A wire network of four cells at flux 1/4 per square

· 1 1 · ·
2 2 1 3 3
· 1 1 4 ·

Equal digits mark the unit squares of one cell, and thin wires follow the cells' outlines. With f = 1/4 flux quanta per square, bound the lowest eigenvalue λ of (−i d/ds − a)², where a is the vector potential along a wire and junctions are Kirchhoff. In a superconductor, λ sets the Little–Parks shift of Tc.

Bounds are rounded outwards (lower ones down, upper ones up). Percentages come from the printed bounds.

From the picture's lower left corner, the junctions are at A(1, 2), B(3, 2), C(1, 1), D(3, 1), E(4, 1), F(3, 0). A ring of length P whose flux is δ from an integer costs at least (2πδ/P)². Share out each wire's kinetic energy among rings:

cells enclosed | wires | P | flux | level | share | share×level ≥
1 | AB AC BD CF DF | 12 | 5/4 | π²/576 | 1/4 | 0.0042
2 | AC AC′ | 6 | 1/2 | π²/36 | 1/4 | 0.0685
3 | BD BE DE | 6 | 1/2 | π²/36 | 1/4 | 0.0685
4 | DE DF EF | 4 | 1/4 | π²/64 | 1/4 | 0.0385
1, 4 | AB AC BD CF DE EF | 14 | 3/2 | π²/196 | 1/2 | 0.0251
1, 2, 3, 4 | AB AC′ BE CF EF | 16 | 5/2 | π²/256 | 1/4 | 0.0096

No wire's shares may exceed 1 in all, and each wire collects share×level from every ring through it. The phase θ is for later.

wire | cells beside it | ℓ | θ = 2πf∫x dy | share used | cost per probability
AB | 1 | 4 | −π | 1 | 0.0042 + 0.0251 + 0.0096 = 0.0389
AC | 1, 2 | 3 | −π | 1 | 0.0042 + 0.0685 + 0.0251 = 0.0978
AC′ | 2 | 3 | 0 | 1/2 | 0.0685 + 0.0096 = 0.0781
BD | 1, 3 | 1 | −3π/2 | 1 | 0.0042 + 0.0685 + 0.0251 = 0.0978
BE | 3 | 4 | −5π/2 | 1/2 | 0.0685 + 0.0096 = 0.0781
CF | 1 | 3 | −π/2 | 1 | 0.0042 + 0.0251 + 0.0096 = 0.0389
DE | 3, 4 | 1 | 0 | 1 | 0.0685 + 0.0385 + 0.0251 = 0.1321
DF | 1, 4 | 1 | −3π/2 | 1/2 | 0.0042 + 0.0385 = 0.0427
EF | 4 | 2 | −2π | 1 | 0.0385 + 0.0251 + 0.0096 = 0.0732

The cheapest wire bounds the whole, so λ ≥ 0.0389, set by AB and CF. From above, London's trial state has constant modulus. If its phase winds (1, 1, 1, 0) times around the cells, its loop currents 2πj obey Kirchhoff's equations, with lengths as resistances and winding − flux as the source:

12j₁ − 3j₂ − j₃ − j₄ = 1 − 5/4
−3j₁ + 6j₂ = 1 − 1/2
−j₁ + 6j₃ − j₄ = 1 − 1/2
−j₁ − j₃ + 4j₄ = −1/4

Thus j = (2, 52, 47, −26)/612, and Σj×(right side) = 37/408. Times 4π², over the total length 22, this gives λ ≤ 0.1628. The windings (1, 0, 1, 0) give the next-lowest value, 0.2019.

Solving on each wire gives an exact count. The levels below k² number Σ⌊kℓ/π⌋ plus the negative pivots of the Hermitian matrix with diagonal Σ cot kℓ and off-diagonals −Σexp(iθ)/sin kℓ.

Here every kℓ is below π, so only the pivots count.

k | pivots, A to F | count
0.3711 | 1.07, 1.80, 1.48, 3.49, 2.76, 0.0026 | 0
0.3712 | 1.07, 1.80, 1.48, 3.49, 2.76, −0.0018 | 1

The count gives 0.137715 ≤ λ ≤ 0.137790. The rings reach 28% of that upper bound, and London's exceeds it by 18%.

The three methods at this and other fields:

flux f | rings' bound, best shares | λ | London's bound | windings
1/20 | 0.0172 | 0.0281 to 0.0282 | 0.0285 | (0, 0, 0, 0)
1/10 | 0.0263 | 0.0505 to 0.0506 | 0.0514 | (1, 0, 0, 0)
1/5 | 0.0388 | 0.121 to 0.122 | 0.151 | (1, 0, 0, 0)
1/4 | 0.0408 | 0.137715 to 0.137790 | 0.163 | (1, 1, 1, 0)
3/10 | 0.0514 | 0.120 to 0.121 | 0.138 | (1, 1, 1, 0)
2/5 | 0.0263 | 0.0569 to 0.0570 | 0.0870 | (2, 1, 1, 0)
1/2 | 0.0268 | 0.0475 to 0.0476 | 0.139 | (2, 1, 1, 1)